A moment bootstrap for the spinless t–V model on the Bernal bilayer of honeycomb lattices at n = 1/4

Spinless fermions move on an infinite two-dimensional lattice with sites A, B, C and D in each cell. Each cell's bonds, with the far end's cell offset in brackets, are of two types:
  α (in the layers): A–B, C–D, B–A(1,0), D–C(1,0), B–A(0,1), D–C(0,1), with t = 1, V = −0.5
  β (between the layers): B–C, with t = 0.25, V = −0.12
Coordination numbers are 3 for A and D, and 4 for B and C.

  H = Σ_bonds [−t T_ij + V n_i n_j],

with T_ij = c†_i c_j + h.c. and n_i = c†_i c_i. There are n = 1/4 fermions per site, or 1 per cell, and e is the ground-state energy per site. Which families of operators raise the lower bound on e most?

Bounds on e are rounded outwards (lower ones down, upper ones up). Gaps and percentages come from the rounded bounds.

For any operators O_a, the matrix ⟨O_a† O_b⟩ is positive semidefinite. The expectation values (moments) of a ground state averaged over the symmetries of H obey this. So the least energy of all symmetric moments that do, and that have the given density, is a lower bound, which a sum of squares certifies. Sites are named by position, so B10 is site B of cell (1,0). The equations of motion
  [c(A11), H] = −[c(B01) + c(B10) + c(B11)] − 0.5 [n(B01) + n(B10) + n(B11)] c(A11),
  [c(B00), H] = −[c(A00) + c(A01) + c(A10)] − 0.25 c(C00) − 0.5 [n(A00) + n(A01) + n(A10)] c(B00) − 0.12 n(C00) c(B00)
suggest which O to try.

Positive density matrices on single bonds, kept throughout, give e ≥ −0.78191. At that optimum the amplitudes g = ⟨c†_i c_j⟩ around site B have Σg² = 3 × 0.250² + 0.260² ≈ 0.255, above Pauli's limit ⟨n⟩(1 − ⟨n⟩) = 0.2604 × 0.7396 ≈ 0.193. Operators are taken from windows: those of radius 0 to 4, counted in bonds, around the sites B00 C00 hold 2, 8, 20, 38 and 62 sites. Taking as O every c_i and c†_i in the largest window gives −0.61826. With windows of radius 0, 1, 2, 3 and 4 this bound is −0.78191, −0.75892, −0.64178, −0.62623 and −0.61826.

Upper bounds come from trial states. Uncorrelated sites, filled at random, have energy −0.04875. A Hartree–Fock state with about equal densities on equivalent sites gives e ≤ −0.57321. Separate strips holding 19/21 of the bonds, in matrix-product states of bond dimension 50, give e ≤ −0.52873. A gap is the distance from a lower bound to −0.57321, relative to the energy −0.04875 + 0.57321 = 0.52446 gained over the uncorrelated sites.

Each round now tries every remaining family and keeps the best. One-site operators fill the window of radius 3, and the others that of radius 2, which has 25 bonds. Here a pair i, j is a bond; a triple i, j, k is any three connected sites; l is two bonds from i; ñ_i = n_i − ½. Adjoints are included. The 6-site ρ is the density matrix of the sites B00 C00 D00 A01 B01 C01. A ground state also has ⟨[H, O]⟩ = 0, which is tried for number-conserving O of low degree whose equation needs no new moments. Trials above a size limit were skipped. Each entry is the rise of the rounded lower bound, in percent of the distance 0.04505 from −0.61826 to the upper bound, and 0 stands for anything under 0.05.
family | new moments at first | round 1 | round 2 | round 3 | round 4 | round 5
{n_i, c†_i c_j} | 121 | 8.1 | 0.8 | 0.2 | 0.1 | kept
c_i c_j | 25 | 0 | 0 | 0 | 0 | 0
ñ_i c_j | 204 | 45.9 | kept | kept | kept | kept
ñ_i ñ_j | 25 | 0 | 0 | 0 | 0 | 0
c†_i c_j c_k | 819 | 4.0 | 6.8 | not tried | not tried | not tried
ñ_i ñ_j c_k | 936 | 9.8 | 7.6 | not tried | not tried | not tried
c_i c_j c_k | 104 | 0 | 0 | 0 | 0 | 0
c†_i c_l | 157 | 0 | 0 | 0 | 0 | 0.6
c_i c_l | 87 | 0 | 0 | 0 | 0 | 0
ñ_i c_l | 525 | 0 | 9.3 | kept | kept | kept
6-site ρ | 145 | 6.2 | 0.6 | 0.1 | 0.1 | 0
⟨[H, O]⟩ = 0 | 0 | no equations | 0.2 | 0.6 | kept | kept
Once ñ_i c_j is in, the gain from ñ_i c_l grows from 0% to 9.3%. Most of what {n_i, c†_i c_j} offered in round 1 is also supplied by ñ_i c_j. Most of what 6-site ρ offered in round 1 is also supplied by ñ_i c_j.

In the ladder each row adds to those above it. The last columns are some uncertified means at one optimum. Sums and limits use their unrounded values.
added | moments | largest matrix | seconds for this solve alone | lower bound | gap | T_ij on α | n_i n_j on α | T_ij on β | n_i n_j on β | Σg² | Pauli's limit
bonds only | 6 | 2 | <0.1 | −0.78191 | 40% | 0.500 | 0.000 | 0.521 | 0.000 | 0.255 | 0.193
c_i | 58 | 62 | 0.1 | −0.61826 | 8.6% | 0.373 | 0.064 | 0.078 | 0.215 | 0.106 | 0.189
ñ_i c_j | 262 | 112 | 0.6 | −0.59756 | 4.6% | 0.368 | 0.050 | 0.088 | 0.089 | 0.103 | 0.189
ñ_i c_l | 1005 | 208 | 8 | −0.59338 | 3.8% | 0.369 | 0.043 | 0.080 | 0.072 | 0.104 | 0.188
⟨[H, O]⟩ = 0 | 1005 | 208 | 8 | −0.59310 | 3.8% | 0.369 | 0.043 | 0.082 | 0.074 | 0.104 | 0.189
{n_i, c†_i c_j} | 1099 | 208 | 9 | −0.59304 | 3.8% | 0.369 | 0.043 | 0.082 | 0.072 | 0.104 | 0.189
c†_i c_l | 1404 | 208 | 11 | −0.59279 | 3.7% | 0.370 | 0.041 | 0.082 | 0.070 | 0.104 | 0.189

From the bound −0.59279 after round 5, leaving out c_i costs 0.03314; ñ_i c_j costs 0.00559; ñ_i c_l costs 0.00268; {n_i, c†_i c_j} costs 0.00031; ⟨[H, O]⟩ = 0 costs 0.00027; c†_i c_l costs 0.00025.

The gap 0.01958 of the best bound splits among the terms of H by the difference of their uncertified means:
term | coefficient per site | mean in the bound | in the best trial state | part of the gap
T_ij on α bonds | −1.5 | 0.36968 | 0.36263 | 0.01058
n_i n_j on α bonds | −0.75 | 0.04138 | 0.02961 | 0.00883
T_ij on β bonds | −0.0625 | 0.08189 | 0.08283 | −0.00006
n_i n_j on β bonds | −0.03 | 0.07047 | 0.06280 | 0.00023

Result: −0.59279 ≤ e ≤ −0.57321, a gap of 3.7%.